Bounding an observable with 2-RDM conditions: two C–H σ bonds of the molecule CC(C#N)OS with its C1–H7, C1–H8 and C1–H9 bonds stretched to 1.45 Å

The molecule C₃H₅NOS (SMILES CC(C#N)OS, with its heavy atoms numbered from the left), with its C1–H7, C1–H8 and C1–H9 bonds stretched from 1.09 to 1.45 Å. We keep 4 electrons in 4 localized RHF/6-31G orbitals, and freeze the other 50. Filled in the mean field: 1 = σ(C1–H8), 2 = σ(C1–H9). Empty: 3 = σ*(C1–H9), 4 = σ*(C1–H8).

H = Σ h_pq E_pq + ½ Σ (pq|rs)(E_pq E_rs − δ_qr E_ps), where E_pq = a_p†a_q + b_p†b_q, and a and b annihilate up and down electrons. Our bounds are for this finite model, defined by these rounded integrals, with h_pq = h_qp, (pq|rs) = (qp|rs) = (rs|pq) and all others zero. All energies are in millihartree.
h11 = −1826, h22 = −1829, h33 = −1332, h44 = −1335, h12 = −123, h13 = −39, h14 = −173, h23 = −173, h24 = −40, h34 = −33
(11|11) = 575, (11|22) = 348, (11|33) = 354, (11|44) = 558, (22|22) = 577, (22|33) = 558, (22|44) = 356, (33|33) = 581, (33|44) = 364, (44|44) = 583
(12|12) = 16, (13|13) = 17, (14|14) = 162, (23|23) = 161, (24|24) = 18, (34|34) = 18
(11|12) = 20, (11|13) = −3, (11|14) = 6, (11|23) = 90, (11|24) = 28, (11|34) = 5, (22|12) = 19, (22|13) = 28, (22|14) = 90, (22|23) = 7, (22|24) = −3, (22|34) = 5, (33|12) = 13, (33|13) = 23, (33|14) = 98, (33|23) = −11, (33|24) = −4, (33|34) = 1, (44|12) = 14, (44|13) = −5, (44|14) = −9, (44|23) = 99, (44|24) = 23, (44|34) = 1
(12|13) = 14, (12|14) = 14, (12|23) = 14, (12|24) = 14, (12|34) = 12, (13|14) = 6, (13|23) = −5, (13|24) = 11, (13|34) = 15, (14|23) = 46, (14|24) = −5, (14|34) = −8, (23|24) = 6, (23|34) = −8, (24|34) = 15

We want two-sided bounds on A = E32, the one-electron density matrix element between σ(C1–H9) and σ*(C1–H9), in the lowest singlet. Which conditions matter for it? The variational 2-RDM (two-electron reduced density matrix) lower bound, or bootstrap, is a semidefinite program. Its unknowns are the one- and two-body moments (expectation values), and it minimizes ⟨H⟩ under conditions that the true state meets. The moments that it finds, the minimizer, need not be those of any state. They can be taken real, and averaged over spin rotations. We start with the sum rules ⟨N⟩ = 4, ⟨E_pq N⟩ = 4⟨E_pq⟩ and ⟨S²⟩ = 0, and with ⟨O†O⟩ ≥ 0 for every O that removes two electrons (the P condition), adds two (Q) or moves one (G). To bound A, we minimize ⟨A⟩ or ⟨−A⟩ instead, with the ceiling ⟨H⟩ ≤ −4852.48, which is just above the energy of the trial state. At each step we try further conditions, going on to larger ones, up to a limit, if none gains much. We shortlist them by their results, and from that list keep the cheapest that narrows the range at least two thirds as much as the best. Tables also give the gain in the energy bound.

For orbital 1, say, α1 = a1†a1, β1 = b1†b1, α1′ = 1 − α1, n1 = E11, m1 = 2 − n1, S1 is its spin, and s1 and d1 project on single and double occupation. A configuration lists the number of electrons in each orbital. We compare with a trial state, here the lowest singlet eigenvector, at −4852.485. Its main configurations, with their weights rounded down, are 2200 95.0%, 0202 2.2%, 2020 2.2%, 1111 0.25%, 0022 0.06%, 1102 0.03%. Numbers are computed in floating point unless they are called proved. Proved bounds are rounded outwards. Unproved energies and gains can be off by 1 in their last digit, as we round them so that they add up. Working uses the printed numbers, an expectation value given without working uses the unrounded moments, and a 0 may be a small number rounded.

The trial state has ⟨A⟩ = −0.0059. Adding λA to H, made Hermitian, would change its energy by λ⟨A⟩ − ½χλ² to second order, with χ = 1.06 per hartree. So actual states with a small extra energy g can shift ⟨A⟩ by about √(2χg). P, Q and G bound the energy by −4853.826, which is g = 1.346 below the ceiling, and that suggests a range of ±0.0534. Diagonalizing H + λA for all λ shows that actual singlet states within that g shift it by −0.0535 and +0.0536 at most.

Step 1. The range is −0.0592 to 0.0480, a width of 0.1072. We always look at the end that is further from the trial state's value. Here that is the upper end, the minimizer of ⟨−A⟩. We show a few of the moments, rounded, in units of 10⁻⁴. We mostly pick ones that differ a lot from the trial state's, or that A or a test below depends on.
moment | meaning | trial state | minimizer
m2n4 | holes in σ(C1–H9) times electrons in σ*(C1–H8) | 65 | 110
n3n4 | electrons in σ*(C1–H9) times electrons in σ*(C1–H8) | 54 | 103
S2·S3 | spin correlation of σ(C1–H9) and σ*(C1–H9) | −11 | −23
S2·S4 | spin correlation of σ(C1–H9) and σ*(C1–H8) | 6 | 11
E32 | an electron from σ(C1–H9) to σ*(C1–H9) | −59 | 480
E32m2 | an electron from σ(C1–H9) to σ*(C1–H9), times holes in σ(C1–H9) | 9 | −83
E41E32 | electrons from σ(C1–H8) to σ*(C1–H8) and from σ(C1–H9) to σ*(C1–H9) | −825 | −937
Against the trial state, the minimizer changes the terms of H that move no electrons by +1.75. Among the others, it saves most on moving two electrons from σ(C1–H8) and σ(C1–H9) to σ*(C1–H9) and σ*(C1–H8) (−1.25), then a pair from σ(C1–H8) to σ*(C1–H8) (−0.83), then a pair from σ(C1–H9) to σ*(C1–H8) (−0.47).

In the first two steps we search separately for broken equations ⟨[H, E_pq]⟩ = 0, and may reserve a numbered test for one of them, even if other kinds of test promise more. To find the other numbered tests, we scan thousands of simple inequalities at the minimizer, and pick a few that it breaks, favouring short ones with a large estimated gain.

(1) An eigenstate's energy doesn't change to first order when σ*(C1–H9) is rotated into σ(C1–H9), so ⟨[H, E23]⟩ = 0. We write out the commutator's largest terms, with the moments as plain numbers, and add the others last.
⟨[H, E23]⟩ = ⟨−811 E32 − 183 n4 + 166 m1 + 18 E32² + 303 E32m2 + 299 E32n3 − 161 E41 + …⟩ = −811(0.048) − 183(0.0516) + 166(0.0516) + 18(−0.2994) + 303(−0.0083) + 299(−0.0082) − 161(−0.0115) + 0.84 ≈ −47.47, which is impossible.

Erdahl's T1 condition is ⟨O†O + OO†⟩ ≥ 0 for any sum O of products of three annihilators. The three-body terms cancel.
(2) This tests the amplitude for moving two electrons from σ(C1–H8) and σ*(C1–H9) to σ(C1–H9) and σ*(C1–H8) with the T1 operators u = a2a3b4, v = a1a4b4 and w = a1a3b3, writing (u,v) for ⟨u†v + vu†⟩.
(u,u) = ⟨α2α3β4 + α2′α3′β4′⟩ = ⟨α2′ − α2′α3 − α2′β4 + α3β4⟩ = 256 − 253 − 31 + 30 = 2
(v,v) = ⟨α1α4β4 + α1′α4′β4′⟩ = ⟨α1′ − α1′α4 − α1′β4 + α4β4⟩ = 258 − 256 − 248 + 248 = 2
(w,w) = ⟨α1α3β3 + α1′α3′β3′⟩ = ⟨α1′ − α1′α3 − α1′β3 + α3β3⟩ = 258 − 23 − 30 + 237 = 442
(u,v) = ⟨a1†a4†a3a2⟩ = −1
(u,w) = ⟨a2†b4†b3a1⟩ = −67
(v,w) = ⟨a4†b4†b3a3⟩ = 57
For O = 5u − 3v + w, (O,O) = 25(2) + 9(2) + 442 − 30(−1) + 10(−67) − 6(57) = −472, which is impossible. The trial state gives 40.

(3) The spin of σ(C1–H9) can couple to σ*(C1–H8) only while that holds one electron, and S2·S4 is −¾ in a singlet and ¼ in a triplet. So S2·S4 ≤ ¼ s4.
⟨¼ s4 − S2·S4⟩ = ¼(20) − 11 = −6, which is impossible. The trial state gives 1.

T2 is like T1, but for products of a creator followed by two annihilators. T2′ extends T2 by letting each of its two squares add its own single annihilators, on any of the same orbitals, to O. Braces limit O to some orbitals. Three sets in braces give the orbitals for each of O's three factors. Doublet or quartet limits O to that spin. We can ask that a few orbitals have a positive reduced density matrix, with only the electron numbers and spins that the other orbitals can complete. Its higher moments are new unknowns, shared with any other condition on those orbitals. The Brillouin conditions are ⟨[H, E_pq]⟩ = 0, which holds in any eigenstate.
A condition's cost is its number of Lagrange multipliers: one for an equation or inequality, and r(r + 1)/2 for each spin block with r rows, which makes 424 for P, Q and G.
To search for good orbitals for a type of condition, we estimate the gains of many choices for the end that we look at, solve with up to three of the most promising, and list the best for that end. Other candidates may just take the orbitals of a numbered test. In all we solve with 14 conditions, and list 9.
condition | cost | energy gain | least ⟨A⟩ | greatest ⟨A⟩ | width
(3) alone | 1 | 0.046 | −0.0588 | 0.0466 | 0.1054
(1) alone | 1 | 0.000 | −0.0172 | 0.0059 | 0.0231
(2) alone | 1 | 0.600 | −0.0460 | 0.0339 | 0.0799
quartet T2 on {1,2} | 3 | 0.008 | −0.0591 | 0.0480 | 0.1071
Brillouin conditions | 6 | 0.000 | −0.0118 | 0.0002 | 0.0120
(2) with any coefficients | 6 | 0.618 | −0.0452 | 0.0337 | 0.0789
(3) for every choice of orbitals | 12 | 0.090 | −0.0577 | 0.0461 | 0.1038
density matrix of {2,4} | 15 | 0.051 | −0.0587 | 0.0465 | 0.1052
T2′ on {4}†{2}{4} | 22 | 0.025 | −0.0590 | 0.0472 | 0.1062
The Brillouin conditions close 0% of the energy gap, but 89% of the range. We keep (1) alone.

Step 2. We look at the upper end, the minimizer of ⟨−A⟩.
moment | meaning | trial state | minimizer
m2n4 | holes in σ(C1–H9) times electrons in σ*(C1–H8) | 65 | 138
S2·S4 | spin correlation of σ(C1–H9) and σ*(C1–H8) | 6 | 13
E32 | an electron from σ(C1–H9) to σ*(C1–H9) | −59 | 59
E41 | an electron from σ(C1–H8) to σ*(C1–H8) | −23 | −453
E41E32 | electrons from σ(C1–H8) to σ*(C1–H8) and from σ(C1–H9) to σ*(C1–H9) | −825 | −1023

(4) An eigenstate's energy doesn't change to first order when σ(C1–H8) is rotated into σ*(C1–H8), so ⟨[H, E41]⟩ = 0.
⟨[H, E41]⟩ = ⟨812 E41 + 181 n3 − 166 m2 − 15 E41² − 299 E41n4 − 307 E41m1 − 2 + …⟩ = 812(−0.0453) + 181(0.0486) − 166(0.0485) − 15(−0.3024) − 299(0.0084) − 307(0.0081) − 2 + 2.32 ≈ −36.18, which is impossible.

(5) W = S1·S2 − 2 S2·S4 vanishes unless σ(C1–H9) has an unpaired electron. If only orbital 1 has one too, W ≥ −¾, and if only 4 has, W ≥ −½. If both have, W is −¼ in the quartet and ¼ ± ½√7 in the doublets. So, rounding down, W ≥ −(9/8) s2.
⟨(9/8) s2 + S1·S2 − 2 S2·S4⟩ = (9/8)(21) + (−16) − 2(13) ≈ −18.4, which is impossible. The trial state gives 5.5.

We solve with 10 conditions, and list 6.
condition | cost | energy gain | least ⟨A⟩ | greatest ⟨A⟩ | width
(4) alone | 1 | 0.000 | −0.0131 | 0.0018 | 0.0149
(5) alone | 1 | 0.030 | −0.0172 | 0.0054 | 0.0226
quartet T2 on {1,2} | 3 | 0.008 | −0.0172 | 0.0059 | 0.0231
T1 on {2}{3}{4} | 4 | 0.045 | −0.0172 | 0.0051 | 0.0223
Brillouin conditions | 6 | 0.000 | −0.0118 | 0.0002 | 0.0120
quartet T2 on {3,4}†{1,4}{3,4} | 21 | 0.091 | −0.0172 | 0.0049 | 0.0221
We keep (4) alone.

Step 3. We look at the upper end, the minimizer of ⟨−A⟩. The unit is now 10⁻⁵.
moment | meaning | trial state | minimizer
m2 | holes in σ(C1–H9) | 4972 | 4800
m2n4 | holes in σ(C1–H9) times electrons in σ*(C1–H8) | 648 | 1656
n3n4 | electrons in σ*(C1–H9) times electrons in σ*(C1–H8) | 536 | 1528
E32 | an electron from σ(C1–H9) to σ*(C1–H9) | −593 | 182
E41E32 | electrons from σ(C1–H8) to σ*(C1–H8) and from σ(C1–H9) to σ*(C1–H9) | −8250 | −10861
With K = n3 + n4 electrons excited, ⟨K(K − 1)⟩/⟨K⟩ would be 1 for double excitations alone. It is 1.05 in the trial state and 1.25 in the minimizer, whose excitations come in larger bunches.

(6) This tests the amplitude for moving two electrons from σ(C1–H8) and σ*(C1–H9) to σ(C1–H9) and σ*(C1–H8) with the T1 operators u = a2a3b4 and v = a1a3b3.
(u,u) = ⟨α2α3β4 + α2′α3′β4′⟩ = ⟨α2′ − α2′α3 − α2′β4 + α3β4⟩ = 2400 − 2367 − 463 + 433 = 3
(v,v) = ⟨α1α3β3 + α1′α3′β3′⟩ = ⟨α1′ − α1′α3 − α1′β3 + α3β3⟩ = 2662 − 408 − 427 + 2268 = 4095
(u,v) = ⟨a2†b4†b3a1⟩ = −831
For O = 6u + v, (O,O) = 36(3) + 4095 + 12(−831) = −5769, which is impossible. The trial state gives 1026.

(7) X = β1′ + β2′ − α2′ takes integer values, so X(X − 1) ≥ 0.
⟨½X(X − 1)⟩ = ⟨α2′ − β1′α2′ + β1′β2′ − α2′β2′⟩ = −6, which is impossible. The trial state gives 32.

We solve with 13 conditions, and list 7.
condition | cost | energy gain | least ⟨A⟩ | greatest ⟨A⟩ | width
(6) alone | 1 | 0.172 | −0.0127 | 0.0003 | 0.0130
T1 on {1,2} | 3 | 0.000 | −0.0131 | 0.0018 | 0.0149
quartet T2 on {1,2} | 3 | 0.008 | −0.0131 | 0.0018 | 0.0149
Brillouin conditions | 6 | 0.000 | −0.0118 | 0.0002 | 0.0120
quartet T1 | 10 | 0.000 | −0.0131 | 0.0018 | 0.0149
(7) for every choice of orbitals | 12 | 0.000 | −0.0131 | 0.0018 | 0.0149
T2 on {1,4}†{4}{2,3} | 46 | 0.333 | −0.0124 | −0.0004 | 0.0120
We keep the Brillouin conditions.

Step 4. We look at the upper end, the minimizer of ⟨−A⟩. The unit is now 10⁻⁴.
moment | meaning | trial state | minimizer
n3 | electrons in σ*(C1–H9) | 497 | 479
m2n4 | holes in σ(C1–H9) times electrons in σ*(C1–H8) | 65 | 183
n3n4 | electrons in σ*(C1–H9) times electrons in σ*(C1–H8) | 54 | 170
E32 | an electron from σ(C1–H9) to σ*(C1–H9) | −59 | 2
E41E32 | electrons from σ(C1–H8) to σ*(C1–H8) and from σ(C1–H9) to σ*(C1–H9) | −825 | −1167
⟨K(K − 1)⟩/⟨K⟩ is 1.29, against 1.05 in the trial state.

(8) This tests the amplitude for moving two electrons from σ(C1–H8) and σ*(C1–H9) to σ(C1–H9) and σ*(C1–H8) with the T1 operators u = a1b2a4 and v = a1b1a3.
(u,u) = ⟨α1β2α4 + α1′β2′α4′⟩ = ⟨α4 + α1′β2′ − α1′α4 − β2′α4⟩ = 265 + 51 − 262 − 52 = 2
(v,v) = ⟨α1β1α3 + α1′β1′α3′⟩ = ⟨α3 + α1′β1′ − α1′α3 − β1′α3⟩ = 239 + 246 − 39 − 49 = 397
(u,v) = ⟨a4†b2†b1a3⟩ = −85
For O = 6u + v, (O,O) = 36(2) + 397 + 12(−85) = −551, which is impossible. The trial state gives 196.

(9) The spin of σ*(C1–H9) can't pair fully with σ(C1–H9) and σ*(C1–H8) at once. They have spin j ≤ 1, and its product with a spin ½ is at least −(j + 1)/2. So S3·(S2 + S4) ≥ −s3.
⟨s3 + S2·S3 + S3·S4⟩ = 25 + (−16) + (−18) = −9, which is impossible. The trial state gives 1.2.

The stability condition is ⟨[O†, [H, O]]⟩ ≥ 0 for every combination O of the E_pq, which keeps N and S and so can't lower the energy.
We solve with 13 conditions, and list 8.
condition | cost | energy gain | least ⟨A⟩ | greatest ⟨A⟩ | width
(8) with any coefficients | 3 | 0.122 | −0.0114 | −0.0007 | 0.0107
quartet T2 on {1,2} | 3 | 0.008 | −0.0118 | 0.0002 | 0.0120
(9) for every choice of orbitals | 12 | 0.091 | −0.0115 | −0.0002 | 0.0113
(8) for every choice of orbitals | 24 | 0.209 | −0.0110 | −0.0012 | 0.0098
T2 on {2,4} | 39 | 0.025 | −0.0118 | −0.0001 | 0.0117
T2 on {4}†{1,4}{2,3} | 46 | 0.367 | −0.0112 | −0.0018 | 0.0094
T2′ on {2,4}†{2}{2,4} | 58 | 0.047 | −0.0118 | −0.0002 | 0.0116
stability condition | 136 | 0.000 | −0.0118 | 0.0002 | 0.0120
We keep (8) for every choice of orbitals.

Step 5. We look at the lower end, the minimizer of ⟨A⟩. The unit is now 10⁻⁵.
moment | meaning | trial state | minimizer
d3 | σ*(C1–H9) doubly occupied | 2344 | 2856
m2 | holes in σ(C1–H9) | 4972 | 5836
n3 | electrons in σ*(C1–H9) | 4970 | 5880
E32 | an electron from σ(C1–H9) to σ*(C1–H9) | −593 | −1097
E32² | a pair from σ(C1–H9) to σ*(C1–H9) | −29915 | −32372

(10) This tests the amplitude for moving two electrons from σ(C1–H8) and σ*(C1–H9) to σ(C1–H9) and σ*(C1–H8) with the T2 operators u = b3†a2a3 and v = b4†a1a3.
(u,u) = ⟨α2α3β3′ + α2′α3′β3⟩ = ⟨α3 − α2′α3 + α2′β3 − α3β3⟩ = 2940 − 2887 + 2814 − 2856 = 11
(v,v) = ⟨α1α3β4′ + α1′α3′β4⟩ = ⟨α3 − α1′α3 + α1′β4 − α3β4⟩ = 2940 − 277 + 2520 − 276 = 4907
(u,v) = ⟨−a2†b4†b3a1⟩ = 443
For O = 9u − v, (O,O) = 81(11) + 4907 − 18(443) = −2176, which is impossible. The trial state gives 1162.

We solve with 21 conditions, and list 10. From a long list like this one we also drop some at random, but never the best of all for that end.
condition | cost | energy gain | least ⟨A⟩ | greatest ⟨A⟩ | width
(10) with any coefficients | 3 | 0.081 | −0.0107 | −0.0012 | 0.0095
quartet T1 | 10 | 0.000 | −0.0110 | −0.0012 | 0.0098
density matrix of {1,3} | 15 | 0.011 | −0.0109 | −0.0012 | 0.0097
(10) for every choice of orbitals | 24 | 0.156 | −0.0106 | −0.0014 | 0.0092
T2 on {1,2,4}†{1}{4} | 27 | 0.008 | −0.0109 | −0.0012 | 0.0097
quartet T2 on {1,3}†{1,3,4}{2,3,4} | 78 | 0.511 | −0.0089 | −0.0024 | 0.0065
doublet T2 on {1,2}†{2,3}{3,4} | 105 | 0.078 | −0.0106 | −0.0017 | 0.0089
stability condition | 136 | 0.000 | −0.0110 | −0.0012 | 0.0098
all of T1 | 220 | 1.046 | −0.0071 | −0.0049 | 0.0022
T2 on {2,3,4}†{1,3}{1,4} | 276 | 0.710 | −0.0091 | −0.0035 | 0.0056
We keep all of T1.

For comparison, we add whole conditions to P, Q and G in place of ours.
condition | cost | energy gap | width | width with the Brillouin conditions too
all of T1 | 220 | 0.086 | 0.0278 | 0.0022
all of T2′ | 2928 | 0.002 | 0.0073 | 0.0005

For the conditions that we kept, the Lagrange multipliers write A and −A as constants plus terms with nonnegative expectation values (sum-of-squares certificates, too long to print). Rounding them and the trial state, checking in exact arithmetic and rounding the result outwards proves −0.0071 ≤ ⟨A⟩ ≤ −0.0048.